Mean-field theory and entanglement in the transverse-field Ising model on an open chain of four sites

Each site has a spin ½ with Pauli matrices X, Y, Z, and a string is a product of these. Is the lowest energy of a product of single-site states also a lower bound on the lowest eigenvalue E₀?
  (a) H = −Z₁Z₂ − Z₂Z₃ − Z₃Z₄ − 2X₁ − 2X₂ − 2X₃ − 2X₄
  (b) H = Z₁Z₂ − 2Z₂Z₃ + Z₃Z₄ − 2X₁ − 2X₂ − 2X₃ − 2X₄

Bounds are rounded outwards (lower ones down, upper ones up). Percentages come from the rounded numbers as printed.

(a) Such a product, with Bloch vectors (xᵢ, yᵢ, zᵢ), has the energy E = −z₁z₂ − z₂z₃ − z₃z₄ − 2x₁ − 2x₂ − 2x₃ − 2x₄. Each vector has length at most 1, so with one Lagrange multiplier for each site,
  L = 2(x₁² + z₁²) + 2(x₂² + z₂²) + 2(x₃² + z₃²) + 2(x₄² + z₄²) ≤ 8,
and completing the squares gives
  2E + L + 8 = 2(x₁ − 1)² + 2(x₂ − 1)² + 2(x₃ − 1)² + 2(x₄ − 1)² + (1/2)(2z₁ − z₂)² + (1/2)(−z₃ + 2z₄)² + (1/6)(3z₂ − 2z₃)² + (5/6)z₃².
So every product of single-site states, and every mixture of them, has E ≥ −(8 + 8)/2 = −8.

Now allow entanglement, and start from the state with X₁ = X₂ = X₃ = X₄ = 1. With c = cos θ and s = sin θ, U = exp(iθG/2) has U†PU = cP + i·sPG if P anticommutes with G. Apply U in turn for
  G = Y₂Z₃, c₁ = 24/25, s₁ = 7/25
  G = Z₃Y₄, c₂ = 24/25, s₂ = 7/25
  G = Y₁Z₂, c₃ = 24/25, s₃ = 7/25
Only products of the fixed strings have nonzero means in the starting state, so ⟨Z₁Z₂⟩ = s₃ = 7/25, ⟨Z₂Z₃⟩ = s₁ = 7/25, ⟨Z₃Z₄⟩ = s₂ = 7/25, ⟨X₁⟩ = c₃ = 24/25, ⟨X₂⟩ = c₁c₃ = 576/625, ⟨X₃⟩ = c₁c₂ = 576/625, ⟨X₄⟩ = c₂ = 24/25. This gives ⟨H⟩ = −7/25 − 7/25 − 7/25 − 2·(24/25) − 2·(576/625) − 2·(576/625) − 2·(24/25) = −8.3664. That is 4.6% deeper than the bound on products. So mean-field theory gives no lower bound, and every ground state is entangled.

On any set of mutually anticommuting strings P, Σ⟨P⟩² ≤ 1, because the operator Σ⟨P⟩P has the mean Σ⟨P⟩² and squares to that same number. These inequalities can be added with weights. The weighted sets
  3 × {Z₁Z₂, X₁}
  1 × {Z₁Z₂, X₂}
  2 × {Z₂Z₃, X₂}
  2 × {Z₂Z₃, X₃}
  1 × {Z₃Z₄, X₃}
  3 × {Z₃Z₄, X₄}
add up to 4⟨Z₁Z₂⟩² + 4⟨Z₂Z₃⟩² + 4⟨Z₃Z₄⟩² + 3⟨X₁⟩² + 3⟨X₂⟩² + 3⟨X₃⟩² + 3⟨X₄⟩² ≤ 12. By Cauchy–Schwarz, with each squared coupling divided by its coefficient in that sum,
  ⟨H⟩² ≤ 12·(1/4 + 1/4 + 1/4 + 4/3 + 4/3 + 4/3 + 4/3) = 73,
so all states have ⟨H⟩ ≥ −√73 ≥ −8.5441.

Hence −8.5441 ≤ E₀ ≤ −8.3664, a gap of 2.1% of the trial energy's depth below the spectrum's mean (at 0). Numerically (uncertified) E₀ ≈ −8.3768, so the lower bound has 94% of the slack.

(b) Here E = z₁z₂ − 2z₂z₃ + z₃z₄ − 2x₁ − 2x₂ − 2x₃ − 2x₄. With
  L = (5/2)(x₁² + z₁²) + (5/2)(x₂² + z₂²) + (5/2)(x₃² + z₃²) + (5/2)(x₄² + z₄²) ≤ 10,
we have
  2E + L + 32/5 = (1/10)(5x₁ − 4)² + (1/10)(5x₂ − 4)² + (1/10)(5x₃ − 4)² + (1/10)(5x₄ − 4)² + (1/10)(5z₁ + 2z₂)² + (1/10)(2z₃ + 5z₄)² + (1/210)(21z₂ − 20z₃)² + (41/210)z₃².
So every product of single-site states has E ≥ −(10 + 32/5)/2 = −41/5 = −8.2.

Now allow entanglement, and start from the state with X₁ = X₂ = X₃ = X₄ = 1. Apply U in turn for
  G = Y₂Z₃, c₁ = 15/17, s₁ = 8/17
  G = Z₃Y₄, c₂ = 24/25, s₂ = −7/25
  G = Y₁Z₂, c₃ = 24/25, s₃ = −7/25
Then ⟨Z₁Z₂⟩ = s₃ = −7/25, ⟨Z₂Z₃⟩ = s₁ = 8/17, ⟨Z₃Z₄⟩ = s₂ = −7/25, ⟨X₁⟩ = c₃ = 24/25, ⟨X₂⟩ = c₁c₃ = 72/85, ⟨X₃⟩ = c₁c₂ = 72/85, ⟨X₄⟩ = c₂ = 24/25. This gives ⟨H⟩ = −7/25 − 2·(8/17) − 7/25 − 2·(24/25) − 2·(72/85) − 2·(72/85) − 2·(24/25) = −742/85 ≤ −8.7294. That is 6.5% deeper than the bound on products, so the ground state is entangled.

The weighted sets
  1 × {Z₁Z₂, X₁}
  1 × {Z₂Z₃, X₂}
  1 × {Z₂Z₃, X₃}
  1 × {Z₃Z₄, X₄}
add up to ⟨Z₁Z₂⟩² + 2⟨Z₂Z₃⟩² + ⟨Z₃Z₄⟩² + ⟨X₁⟩² + ⟨X₂⟩² + ⟨X₃⟩² + ⟨X₄⟩² ≤ 4. By Cauchy–Schwarz,
  ⟨H⟩² ≤ 4·(1 + 4/2 + 1 + 4 + 4 + 4 + 4) = 80,
so all states have ⟨H⟩ ≥ −4√5 ≥ −8.9443.

Hence −8.9443 ≤ E₀ ≤ −8.7294, a gap of 2.5% of the trial energy's depth below the spectrum's mean (at 0). Numerically E₀ ≈ −8.7446, so the lower bound has 93% of the slack.